Gap of a frustration-free condensate with 4 modes

N bosons with annihilators a, b, c, d have the Hamiltonian H/N, where H = 2B₁†B₁ + 2B₂†B₂ + 3B₃†B₃ + B₄†B₄ + 3B₅†B₅ + 2B₆†B₆ and
B₁ = a² − ab
B₂ = a² − ad
B₃ = ac − bc
B₄ = b² − d²
B₅ = 2bc − c²
B₆ = 2bd − cd
Bound the least nonzero level Δ as N → ∞.

All bounds are rounded outwards (lower ones down, upper ones up). The percentage width comes from the printed bounds.

H is a sum of positive terms hᵢⱼ, one for each pair of particles. On monomials in the creation operators it acts by differentiation, and is an integer matrix. Two particles: H = [[8,−2,−2], [−4,2,0], [−4,0,2]] on a²,ab,ad; H = [[3,−3,0], [−3,15,−12], [0,−6,6]] on ac,bc,c²; H = [[2,−2], [−2,2]] on b²,d²; H = [[8,−4], [−4,2]] on bd,cd. So a pair term has norm at most 20.486.

Upper bounds. A condensate φ on which every B vanishes has zero energy. Move one boson to an eigenvector of the weighted sum of ∇B∇Bᵀ/|φ|². That state is an eigenstate of H/N up to an error of order 1/√N, so each nonzero eigenvalue x is at least Δ. For example, by amplitudes a:b:c:d,
1:1:2:1 has [[16,−14,0,−2], [−14,74,−28,−4], [0,−28,14,0], [−2,−4,0,6]]/7, x(49x³ − 770x² + 2068x − 1288) = 0, so Δ ≤ 0.9188.

Lower bounds. H² sums products of pair terms that coincide (≥ 0), share one particle (T) or are disjoint (R ≥ 0). If T + tR ≥ κH for n particles and some fixed t, averaging over the n-subsets of N particles gives T + tR(n − 3)/(N − 3) ≥ κH(N − 2)/(n − 2). For large N the left side is at most H², so Δ ≥ κ/(n − 2).

Lower bounds on Δ as n grows. Knabe's version uses only the n-particle gap ε and the pair term's norm, and the other columns are κ/(n − 2):
n | largest matrix | gap ε of H ≥ | Knabe (ε − 20.486)/(n − 2) | t = 0 | t = 1 | t = 100 | seconds
3 | 20 | 0.3244 | none | fails (≈ −5.9) | fails (≈ −5.9) | fails (≈ −5.9) | 0.02
4 | 35 | 0.8626 | none | fails (≈ −2.9) | fails (≈ −2.2) | fails (≈ −0.13) | 0.03
5 | 56 | 1.508 | none | fails (≈ −1.8) | fails (≈ −0.94) | 0.853 | 0.03
7 | 120 | 3.234 | none | fails (≈ −0.82) | fails (≈ −0.22) | 0.896 | 0.07
10 | 286 | 6.565 | none | fails (≈ −0.43) | 0.233 | 0.906 | 0.4

So 0.906 ≤ Δ ≤ 0.9188, a width of 1.4% of the upper bound. A worst state (uncertified) at n = 10, t = 100 has mean composition 13:13:53:21%, against 14.3:14.3:57.1:14.3% for the best condensate above.